The first gap of a non-separable three-dimensional optical lattice, without searching the zone

An atom in the infinite continuum has H = −(∂x² + 0.75∂y² + 1.5∂z²) + V, of period 2π in each coordinate, with

V = −C₁ − 1.5 C₂ − C₃ − 0.5 C₄ + 0.3 C₅
C₁ = cos x
C₂ = cos y
C₃ = cos z
C₄ = cos x cos y
C₅ = cos x cos z

All quantities are dimensionless, and Eₙ(k) is the nth Bloch level. Bound Δ = min E₂(k) − max E₁(k).

Bounds are rounded outwards (lower ones down, upper ones up). Percentages and bounds on Δ come from the printed numbers.

First compare with separable potentials. For factors in [−1, 1], a product falls short of 1 by at most the sum of their shortfalls, and is at most the mean of their squares. Both bounds are exact at the origin:

−1 + cos x + cos y ≤ C₄ ≤ 1/2 + (1/4) cos 2x + (1/4) cos 2y
−1 + cos x + cos z ≤ C₅ ≤ 1/2 + (1/4) cos 2x + (1/4) cos 2z
V ≥ V₋ = −0.55 − 0.7 cos x − 0.125 cos 2x − 1.5 cos y − 0.125 cos 2y − 0.7 cos z
V ≤ V₊ = 0.65 − 1.5 cos x + 0.075 cos 2x − 2 cos y − cos z + 0.075 cos 2z

Their bands are sums of one-dimensional bands, whose edges are periodic or antiperiodic levels. Leaving out the constants:

axis | V₋: band 1 starts above | V₋: band 2 starts above | V₊: band 1 ends below
x | −0.225 | 0.548 | −0.676
y | −0.845 | 0.479 | −1.183
z | −0.151 | 0.679 | −0.185

So E₁ ≤ 0.65 − 0.676 − 1.183 − 0.185 = −1.394 and, exciting along x, E₂ ≥ −0.55 + 0.548 − 0.845 − 0.151 = −0.998. That proves Δ ≥ 0.396.

Next put walls at x, y, z = ±π. Every Bloch state is allowed by free (Neumann) walls, and every state within hard (Dirichlet) walls obeys any Bloch condition. So at all k, E₂ is at least the second free level N₂, and E₁ at most the first hard level D₁. The box's states separate by parity. Term by term V ≥ −(1×1 + 1.5×1 + 1×1 + 0.5×1 + 0.3×1) = −4.3, and subdividing the cell proves V ≥ v = −3.71.

The factor cosⁿ(x/2) vanishes on the walls, and has ⟨−∂x²⟩ = n²/(8n − 4) and ⟨cos hx⟩ = n!²/[(n − h)!(n + h)!]. The product with n = 2, 4 and 2 has kinetic energy 1/3 + 3/7 + 1/2, and ⟨C₁⟩ = 2/3, ⟨C₂⟩ = 4/5, ⟨C₃⟩ = 2/3, ⟨C₄⟩ = 8/15 and ⟨C₅⟩ = 4/9. So D₁ ≤ −1.404, which with the bound from V₋ gives Δ ≥ 0.406.

N₂ is the least of the second all-even free level and the other parities' lowest ones.

In large bases of sines and cosines, Ritz's method and a Schur complement, with V ≥ −3.71 on the omitted functions, give:

walls | first function | its energy | lowest level | second level
free | 1 | 0 | [−1.622, −1.621] | [0.187, 0.188]
free | sin(z/2) | 0.875 | [−0.71727, −0.71726] | –
free | sin(y/2) | 0.9375 | [−0.217, −0.216] | –
free | sin(x/2) | 0.75 | [−0.472, −0.471] | –
free | sin(y/2) sin(z/2) | 1.8125 | [0.698, 0.699] | –
free | sin(x/2) sin(z/2) | 1.7 | [0.601, 0.602] | –
free | sin(x/2) sin(y/2) | 1.5625 | [0.719, 0.720] | –
free | sin(x/2) sin(y/2) sin(z/2) | 2.5125 | [1.819, 1.820] | –
hard | cos(x/2) cos(y/2) cos(z/2) | −0.9875 | [−1.47694, −1.47693] | –

So N₂ ≥ −0.71727, from the sin(z/2) level, D₁ ≤ −1.47693, and Δ ≥ 0.75966. Conversely, E₂ ≤ −0.71726 at k = (0, 0, 1/2) and E₁ ≥ −1.47694 at (1/2, 1/2, 1/2), so Δ ≤ 0.75968. Reflected in the walls, a box's states are Bloch states, and here the walls lose nothing within the precision. Smaller bases, with at least one function for each level, fall short of that upper bound on Δ as follows.

kinetic energy up to | free functions | N₂ ≥ | D₁ ≤ | Δ ≥ | relative shortfall | time
1 | 11 | −3.00 | −0.98 | −2.02 | 366% | 38 ms
2.5 | 31 | −1.64 | −1.27 | −0.37 | 149% | 0.1 s
5 | 70 | −0.785 | −1.448 | 0.663 | 13% | 39 ms
10 | 176 | −0.71757 | −1.47678 | 0.75921 | 0.062% | 42 ms
20 | 451 | −0.71727 | −1.47693 | 0.75966 | 0.0026% | 70 ms

Moving one pair of walls to 0 and 2π gives N₂ ≥ −1.602 and D₁ ≤ −0.378 for x; N₂ ≥ −1.619 and D₁ ≤ −0.061 for y; N₂ ≥ −1.501 and D₁ ≤ −0.702 for z. Each of these fails to separate the bands.